Local-energy lower bounds in the S sector of charges −2, −1, +3 with masses 2, 1, 6

Particles 1, 2 and 3 have charges −2, −1, +3 and masses 2, 1, 6, and move in continuous space. With ħ = 1,
H = p₁²/4 + p₂²/2 + p₃²/12 − 6/r₁ − 3/r₂ + 2/r₁₂,
where r₁ and r₂ are measured from particle 3 and p₃ = −p₁ − p₂.
The S sector has L = 0 and even parity. Its continuum starts at E∞ = −27, the 1s energy of the pair (1, 3), whose reduced mass is 1.5. Bound the bottom E₁ of its spectrum from below without knowing any higher level, with gaps relative to the binding energy B = E∞ − E₁.

Bounds and the final range are rounded outwards (lower ends down, upper ends up). Gaps come from the printed numbers.

Barta's inequality. Take φ = exp(−S), which needn't be normalizable. Writing ψ = φf gives ⟨H⟩ = ∫ |φ|² Σᵢ|∇ᵢf|²/(2mᵢ) + ⟨Hφ/φ⟩, so E₁ is at least the infimum of the local energy Hφ/φ = V + Σᵢ(ΔᵢS − |∇ᵢS|²)/(2mᵢ). The poles of the potential V cancel if S's slope in each distance is exactly that pair's reduced mass times its attraction, here 1.5 × 6, (6/7) × 3 and −(2/3) × 2. That gives S₀ = 9r₁ + (18/7)r₂ − (4/3)r₁₂ and, with θᵢ the angle at particle i,
Hφ/φ = −676/21 + 6 cos θ₁ + (24/7) cos θ₂ − (27/7) cos θ₃.
This is least on a straight line, since a stationary triangle would need all three cosines' coefficients to share a strict sign. With particle 1, 2 or 3 in the middle it is −811/21, −703/21 or −397/21, so E₁ ≥ −811/21. Dropping the repulsion and p₃² gives −40.5, which is worse. From above, 140 Hylleraas terms give E₁ ≤ −27.4765, which sets the scale B ≈ 0.4765.

Cubic corrections. Take S = S₀ + P/(ℓ² + r₁² + r₂²) with ℓ = 0.3, where the cubic P leaves those slopes unchanged wherever two particles meet. Hφ/φ is concave in P, so the best P solves a convex problem. Its terms were dropped one at a time, always the one least missed on a sample of triangles. The table admits them in the reverse order, and gives the best bound so far:
term added | E₁ ≥ | gap/B
r₂(r₁² − r₁₂²) | −811/21 | 23
r₁₂² | −35.47 | 17
r₁³ | −31.31 | 8.0
r₂³ | −30.81 | 7.0
[r₁r₂(r₁ + r₂ − r₁₂) + r₁₂(r₁² + r₂²)/2] | −30.56 | 6.5
r₁₂³ | −30.37 | 6.1
r₁(r₂² − r₁₂²) | −29.34 | 3.9
r₂² | −28.94 | 3.1
r₁² | −28.64 | 2.4
r₁₂(r₁² − r₂²) | −28.61 | 2.4
With all the terms, ℓ = 0.1 gives −28.92, ℓ = 0.7 gives −29.36 and ℓ = 2 gives −31.77.

Certificates. Clearing denominators turns Hφ/φ − E into a polynomial of degree 11, and its Bernstein coefficients are checked to be nonnegative on boxes of size and shape that cover all triangles, however large. With P's coefficients rounded, which can cost a little,
P = 0.37r₁₂² − 0.91r₂(r₁² − r₁₂²) proves E₁ ≥ −35.48;
P = 0.23r₁₂² − 1.1r₁³ − 0.74r₂(r₁² − r₁₂²) proves E₁ ≥ −31.34;
P = 0.374r₁² + 0.271r₂² + 0.0785r₁₂² − 2.11r₁³ − 0.968r₂³ − 0.472r₁₂³ − 0.741r₁(r₂² − r₁₂²) − 1.28r₂(r₁² − r₁₂²) + 1.19[r₁r₂(r₁ + r₂ − r₁₂) + r₁₂(r₁² + r₂²)/2] proves E₁ ≥ −28.66. On a few triangles, the local energy of S₀ compares as follows with that for the last P, whose three parts use the unrounded slopes:
r₁, r₂, r₁₂ | Hφ/φ for S₀ | S's three slopes | V | terms linear in S | quadratic term | Hφ/φ
0.1, 0.2, 0.1 | −38.6 | 9.04, 2.60, −0.808 | −55.0 | 63.8 | −37.2 | −28.4
0.1, 0.2, 0.2 | −28.7 | 9.02, 2.76, −0.528 | −65.00 | 71.05 | −30.96 | −24.91
0.1, 0.5, 0.4 | −38.6 | 8.97, 1.76, 0.103 | −61.0000 | 63.9465 | −30.9827 | −28.0362
0.2, 0.1, 0.1 | −33.5 | 8.32, 2.82, −0.885 | −40.00 | 47.15 | −31.03 | −23.88
0.2, 0.3, 0.4 | −24.1 | 8.38, 2.59, −0.115 | −35.00 | 33.88 | −25.84 | −26.96
0.2, 1, 1 | −28.6 | 8.84, 1.35, 0.417 | −31.000 | 30.947 | −28.162 | −28.215
0.4, 0.5, 0.1 | −38.6 | 7.97, 2.36, −0.944 | −1.0 | 5.1 | −29.8 | −25.7
0.5, 0.2, 0.4 | −30.2 | 6.91, 3.05, −0.304 | −22.0000 | 25.8923 | −23.0466 | −19.1543

What holds the cubic bound down at ℓ = 0.3. The dual optimum (uncertified) is a distribution over the triangles where Hφ/φ is least. Each row merges nearby triangles and shows the heaviest:
weight | r₁, r₂, r₁₂
59% | 0.164, 0.581, 0.663
19% | infinitely large, as ≈ 0 : 1.00 : 1.00 (flat)
9% | 0.133, 0.158, 0.025 (flat)
6% | infinitely large, as 1.00 : 1.00 : ≈ 0 (flat)
6% | 0.046, 0.350, 0.304 (flat)
1% | all others

Higher degrees. Take S = S₀ + P/(ℓ² + r₁² + r₂²)ⁿ, with P of degree 2n + 1 and ℓ from a coarse scan:
n | coefficients | ℓ | E₁ ≥ | gap/B | seconds
1 | 10 | 0.3 | −28.61 | 2.4 | 1
2 | 40 | 0.3 | −27.5762 | 0.21 | 6
3 | 98 | 0.2 | −27.4944 | 0.038 | 50
So −27.4944 ≤ E₁ ≤ −27.4765. The binding energy lies between 0.4765 and 0.4944.